Six spin-polarized fermions on Haldane's sphere at 2l = 9 with Gaussian repulsion in graphene's n = 1 level

N = 6 spin-polarized fermions share the 10 orbitals of one Landau level on a sphere, a finite shell with l = 9/2. That is the value 2l = 2 N − 3 of the Moore–Read ν = 1/2 state. With n_m the number of pairs of angular momentum 2l − m (m odd), and Haldane's pseudopotentials V_m as coefficients,
H = 0.746 n₁ + 0.629 n₃ + 0.551 n₅ + 0.504 n₇ + 0.485 n₉.
These are the rounded values for exp(−r²/18) in graphene's n = 1 level (equal parts of n = 0 and n = 1), with r the chord in magnetic lengths ℓ and radius √4. There is no neutralizing background. Bound the ground-state energy E.

Bounds are rounded outwards (lower ones down, upper ones up), and the certificate's constant down. Gaps come from the printed numbers.

The 5 numbers n_m ≥ 0 sum to 15. Spread evenly over the pair states they give 9.60767, the mean energy of all 210 states. The occupations 0011111100 of the L_z orbitals give E ≤ 9.43112. An unrestricted determinant (60 ms) gives E ≤ 9.42113. The best vector in 18 occupation states (9 ms) gives E ≤ 9.34913. Gaps to the best upper bound are given as shares of the 0.25854 gained below that mean.

Minimizing ⟨H⟩ over mean n_m, under conditions that every state obeys, bounds E from below. The rank-k density multipole has the square G_k = 6 + 2 Σ R_k(m) n_m ≥ 0, where the 6j symbol in R_k(m) = 10(−1)^m{9/2 9/2 9−m; 9/2 9/2 k} makes it a polynomial in x = (9 − m)(10 − m)/49.5 − 1: R₁ = x, R₂ = (99 x² + 2 x − 33)/64. The four holes form h_m = n_m − (1/5) w_m ≥ 0 pairs in a channel of w_m states, so n₁ ≥ 17/5, n₃ ≥ 13/5, n₅ ≥ 9/5 and so on.
With G₁ alone, the minimum 9.30736 has n₃ = 147/11 and n₅ = 18/11, where R₁ ≈ −0.152, −0.596 and G₁ = 0. Dually, with rounded multipliers, every V_m ≥ 0.6555 + 0.1755 R₁, and Σ R_k n_m ≥ −3, so E ≥ 15·0.6555 − 3·0.1755 ≥ 9.30600.
With G₁ and G₂ alone, the minimum 9.34220 has n₁ = 138/55, n₃ = 9.4 and n₇ = 34/11, where R₂ ≈ −0.182, −0.485, 0.652 and G₁ = G₂ = 0. Dually, again with rounded multipliers, every V_m ≥ 0.6624 + 0.1879 R₁ + 0.0103 R₂, so E ≥ 15·0.6624 − 3·0.1982 ≥ 9.34140.
With G₁, …, G₆ alone, the minimum 9.34271 has n₁ ≈ 2.40, n₃ ≈ 9.64, n₅ ≈ 0.553, n₇ = 15/17 and n₉ ≈ 1.53, where R₆ ≈ −0.087, −0.425, 0.382, −0.485, 1.000 and G₁ = G₂ = G₅ = G₆ = 0.
With G₁, …, G₈ alone, the minimum 9.34309 has n₁ ≈ 2.73, n₃ ≈ 8.34, n₅ ≈ 1.97, n₇ ≈ 1.30 and n₉ ≈ 0.664, where R₇ ≈ −0.021, −0.288, −0.258, 0.485, −1.000 and G₁ = G₂ = G₆ = G₇ = 0.
Each row gives the bound, and the multipole that its minimum violates most, both from unrounded n_m.
conditions | E ≥ | gap | worst multipole | time
G_k, k ≤ 1 | 9.30736 | 16% | G₂ = −6.9 | <1 ms
G_k, k ≤ 2 | 9.34220 | 2.7% | G₆ = −5.4 | <1 ms
G_k, k ≤ 3 | 9.34220 | 2.7% | G₆ = −5.4 | <1 ms
G_k, k ≤ 4 | 9.34220 | 2.7% | G₆ = −5.4 | <1 ms
G_k, k ≤ 5 | 9.34220 | 2.7% | G₆ = −5.4 | <1 ms
G_k, k ≤ 6 | 9.34271 | 2.5% | G₇ = −2.1 | <1 ms
G_k, k ≤ 8 | 9.34309 | 2.3% | all ≥ 0 | <1 ms
all G_k, holes | 9.34714 | 0.77% | all ≥ 0 | 1 ms
Onsager's choice, subtracting the potential's own multipole expansion, gives 9.34072 (gap 3.3%).

A rounded certificate for the full linear program subtracts
0.08775 G₁ + 0.01064 h₁ + 0.00264 h₇ + 0.00491 h₉
from H, leaving the constant −0.4867020 and pair energies ≥ 0.6555872. So E ≥ 15·0.6555872 − 0.4867020 ≥ 9.34710. The best trial state's excess of 0.00203 over that sits, by unrounded values, in h₇ (50%), h₉ (28%) and h₁ (20%), with the other 2% in smaller terms. The unrounded certificate, which isn't printed, proves the stronger 9.34714.

For cubic O, O†O + OO† has no three-body part, so it constrains the n_m too. Its positivity for O = a†a†a† (T1: 9 blocks up to 2×2, 20 ms) gives 9.34807 (gap 0.41%). Adding O = a†a†a (T2: 13 blocks up to 5×5, 40 ms) gives 9.34897 (gap 0.062%). In all, 9.34897 ≤ E ≤ 9.34913, with the lower bound from the run with T2, whose own certificate isn't printed.

The mean n_m at each optimum, and the structure factor from all the unrounded n_m (uncertified):
m | x | spread evenly | linear program | + T1, T2 | best trial
1 | 0.45 | 5.67 | 3.40 | 3.41 | 3.44
3 | −0.15 | 4.33 | 6.15 | 6.48 | 6.40
5 | −0.60 | 3.00 | 4.25 | 3.38 | 3.46
7 | −0.88 | 1.67 | 1.00 | 1.40 | 1.38
9 | −1.00 | 0.33 | 0.20 | 0.33 | 0.31
G_k/6 for k = 1, …, 9, linear program: 0, 0.11, 1.22, 0.78, 0.54, 0.48, 0.12, 0.21, 0.55.
+ T1, T2: 0.00, 0.18, 1.03, 0.99, 0.52, 0.30, 0.18, 0.34, 0.47.
Best trial: 0.00, 0.18, 1.04, 0.96, 0.52, 0.32, 0.18, 0.33, 0.48.

Adding ⟨H⟩ ≤ 9.34915 (just above the upper bound) and extremizing each quantity proves that every ground state has 3.40 ≤ ⟨n₁⟩ ≤ 3.48, 6.24 ≤ ⟨n₃⟩ ≤ 6.59, 5.97 ≤ ⟨G₃⟩ ≤ 6.44 and G₁ ≤ 0.0020. As L(L + 1) = 24.75 G₁, its angular momentum is L = 0, out of a possible 12.